Relaxation rate of a birth–death process with stimulated and spontaneous emission

A count n = 0, 1, 2, … rises by one at rate b(n) = n/(n + 4) + 3(n + 1) (saturating self-activation + stimulated and spontaneous emission) and falls by one at rate d(n) = 12n/(n + 1) + 0.25n(n + 1) (Michaelis–Menten removal + recombination with an excess partner). Bound the generator's gap Δ, with no cut-off on n.

Bounds are rounded outwards (lower ones down, upper ones up), and the constant B in Hardy's inequality is rounded up. Percentages come from the printed bounds.

For any observable f, the differences f(n+1) − f(n) decay under a tridiagonal matrix whose row n is −d(n), a(n) = b(n) + d(n+1), −b(n+1). Constants drop out, so its lowest level is Δ. A positive trial vector with successive ratios v(n) gives Chen's Barta-type bound Δ ≥ inf κ(n), κ = a(n) − d(n)/v(n−1) − b(n+1)v(n).
With v = 1, κ = (n⁵ + 7n⁴ − 11n³ − 151n² − 158n + 264)/[2(n + 5)(n + 1)(n + 4)(n + 2)], and runs 3.3, −2/15, −25/42, −33/70, −7/45, 76/315, …. Its least value is at n = 2, and gives no bound.

From π(n+1)/π(n) = b(n)/d(n+1), the equilibrium π runs 0.3167, 0.1461, 0.0954, 0.0742, 0.0632, 0.0559, 0.0499, 0.0440, 0.0378, 0.0314, 0.0251, 0.0192, 0.0141, 0.0099, 0.0067, 0.0043, 0.0026, …, with median 2. Hardy's inequality gives Δ ≥ 1/(4B), where B is the largest product of a tail's probability and the resistance Σ1/(πb) between it and the median. From the unrounded π, the largest on each side are 0.317 × 2.16 for n ≤ 0 and 0.249 × 4.19 for n ≥ 6. So Δ ≥ 1/(4 × 1.05) ≥ 0.238.

To force κ ≥ x, take p(n) = b(n+1)v(n) from the pivots p(n) = a(n) − x − b(n)d(n)/p(n−1). Long values of b, d and a are shown to five digits, but used unrounded:
n | b | d | a | p at x = 0.78, rounded down | at 0.79, up
0 | 3 | 0 | 9.5 | 8.72 | 8.71
1 | 6.2 | 6.5 | 15.7 | 10.298 | 10.284
2 | 28/3 | 9.5 | 64/3 | 11.943 | 11.922
3 | 87/7 | 12 | 946/35 | 13.76 | 13.729
4 | 15.5 | 14.6 | 33 | 15.773 | 15.727
5 | 167/9 | 17.5 | 4957/126 | 17.974 | 17.904
6 | 21.6 | 291/14 | 46.1 | 20.341 | 20.234
7 | 271/11 | 24.5 | 1759/33 | 22.849 | 22.683
8 | 83/3 | 86/3 | 1829/30 | 25.475 | 25.212
9 | 399/13 | 33.3 | 69.101 | 28.201 | 27.774
10 | 236/7 | 845/22 | 544/7 | 31.016 | 30.301
11 | 551/15 | 44 | 86.810 | 33.919 | 32.68
12 | 39.75 | 651/13 | 2699/28 | 36.927 | 34.693
13 | 727/17 | 793/14 | 106.46 | 40.087 | 35.854
14 | 412/9 | 63.7 | 4213/36 | 43.504 | 34.907
15 | 927/19 | 71.25 | 128.08 | 47.397 | 27.708
16 | 51.8 | 1348/17 | 4189/30 | 52.193 | −9.3967
17 | 1151/21 | 527/6 | 151.68 | 58.661 | –
18 | 636/11 | 3681/38 | 9032/55 | – | –
As p(17) ≥ b(18), continue with v = 1. Then κ(18 + j) − 0.78 ≥ (25j⁵ + 2386j⁴ + 90049j³ + 1676576j² + 15360724j + 55219680)/[50(j + 20)(j + 23)(j + 19)(j + 22)] ≥ 0, so Δ ≥ 0.78. The pivot −9.3967 shows that a finite block has a level at or below 0.79, so Δ ≤ 0.79.

The same two tests, with x optimized:
pivots kept | tail v | Δ ≥ | Δ ≤ | width over the best upper bound | seconds
4 | 1 | none | 2.70 | – | 0.2
7 | 1 | 0.237 | 1.40 | 149% | 0.2
11 | 1 | 0.662 | 0.919 | 33% | 0.2
15 | 1 | 0.771 | 0.804 | 4.2% | 0.2
19 | 1 | 0.78126 | 0.7839 | 0.34% | 0.3
22 | 1 | 0.781794 | 0.78207 | 0.035% | 0.3
26 | 1 | 0.781840 | 0.781850 | 0.0013% | 0.3

So 0.781840 ≤ Δ ≤ 0.781850, a width of 0.0013% of the upper bound. Hardy reaches 30% of that bound. The test function n has ⟨b⟩/Var n ≈ 13.2/14.2, about 1.19 times that bound (uncertified).